Bosons with attraction between neighbours on the hexagonal diamond lattice at filling 1

Each site of the infinite hexagonal diamond lattice (puckered honeycomb layers, joined by axial bonds) holds any number of bosons, n = b†b. A site has 3 layer bonds and 1 axial bond.
H = −Σ_layer K_ij − ½ Σ_axial K_ij − ¼ Σ_layer n_i n_j − (1/8) Σ_axial n_i n_j + Σ u_i, with K_ij = b_i†b_j + h.c. and u = 2n(n − 1).
Bound e, the lowest energy per site at mean density ⟨n⟩ = 1.

Bounds and percentage ranges are rounded outwards (lower ends down, upper ends up), and the tail's coefficients down. Gaps and other percentages come from the printed numbers.

Anderson's bound writes H as a sum of overlapping cluster Hamiltonians h, each at least its lowest level. A chemical potential handles the density: replacing u by v = u + n shifts e by 1. Each h conserves N = Σ n, so small N can be diagonalized (levels at or near the minimum are rounded down, to certified floors). For the tail of large N, h is bounded by a sum of one-site floors, since ±K_ij ≤ n_i + n_j, and 2n_i n_j ≤ n_i² + n_j².
A layer bond has h = −K₁₂ − ¼n₁n₂ + (2/7)(v₁ + v₂). On |1, 1⟩, |2, 0⟩ (symmetrized) it is [9/28, −2; −2, 12/7]. For N = 0…4 the lowest levels are 0, −0.714, −1.1, −1.061, −0.603. For whole n the floor is (25/56)n² − (9/7)n ≥ n − 159/56 on each end, so h ≥ N − 159/28, which is at least −0.6786 from N = 5 on.
An axial bond has 1/2 times the h of a layer bond.
So e ≥ −1 + 3/2 × (−1.1) + 1/2 × (−0.55) ≥ −2.925.

For the star of bonds around a site, let h be 0.57u + 0.6n at the centre, plus the mean of 0.38u + 0.8n − 1.5K − 0.375n n_centre over its 3 layer neighbours, plus 0.05u + 0.17n − 0.25K − 0.0625n n_centre for its axial neighbour. For N = 0…8 the lowest levels are 0, −0.488, −0.79, −0.976, −1.069, −1.079, −1.009, −0.861, −0.634, and none is below −0.331 from there to N = 12. For whole n the floor is 0.92125n² − 2.29n ≥ 0.3n − 1.66875 on the centre, 0.19083n² − (73/150)n ≥ 0.3n − 0.81002 on each of 3 tips and 0.06875n² − 0.18n ≥ 0.3n − 0.82125 on one tip, so h ≥ 0.3N − 4.92006, which is at least −1.0201 from N = 13 on. The stars add up to H with u replaced by u + 1.57n, so e ≥ −1.57 − 1.079 ≥ −2.649.

Trial states bound e from above. The best Gutzwiller product of one-site states that was found has probabilities P(0), P(1), … ≈ 0.252, 0.523, 0.200, 0.024, 0.001, <0.001, … with |⟨b⟩| = 0.95. From its unrounded amplitudes, on-site energy 1.1204, neighbours' interaction −0.4375 and hopping −3.1706 give e ≤ −2.487. Products of clusters of 2 sites, holding 1/3 of the layer bonds, give −2.496. Those of 4 sites, holding 1/2 of the layer bonds, give −2.502.

In the table, a cluster's bonds first have equal weights within a class, each with its share of its ends. Then each u, n, K_ij and n_i n_j gets its own weight. The chemical potential is optimized for every entry. Sectors up to the listed N are certified one by one, on symmetric states, which hold the lowest level by Perron–Frobenius. Gaps from the reweighted bounds to −2.502 are relative to T = 3.17, the size of the hopping energy in the cluster product.
clusters | sites | N ≤ | states in the largest sector | e ≥ (equal) | e ≥ (reweighted) | gap | seconds
bonds | 2, 2 | 24 | 13 | −2.925 | −2.925 | 13% | 0.2
stars | 5 | 13 | 564 | −2.653 | −2.649 | 4.6% | 0.6
hexagons | 6, 6 | 15 | 3936 | −2.649 | −2.649 | 4.6% | 2

For the hexagons, leaving the weights of n, of u or of the bonds unoptimized gives −2.649, −2.649 or −2.649. With all weights free, also making equivalent sites agree on every P(n) up to n = 4 adds nothing visible. Thus −2.649 ≤ e ≤ −2.502, and the Gutzwiller bound is too high by 0.47% to 5.2% of T.

With the hopping scaled by s, using reweighted hexagons:
s | e ≥ | Gutzwiller e ≤ | its largest |⟨b⟩|
1/4 | −0.613 | −0.471 | 0.57
1/2 | −1.141 | −0.999 | 0.87
3/4 | −1.863 | −1.712 | 0.93
5/4 | −3.464 | −3.292 | 0.97
3/2 | −4.294 | −4.114 | 0.97
2 | −5.982 | −5.789 | 0.98
As e is concave in s, the true hopping energy at s = 1 is at least (−5.982 + 2.502)/1 = −3.48 and at most (−2.502 + 1.141)/0.5 = −2.722.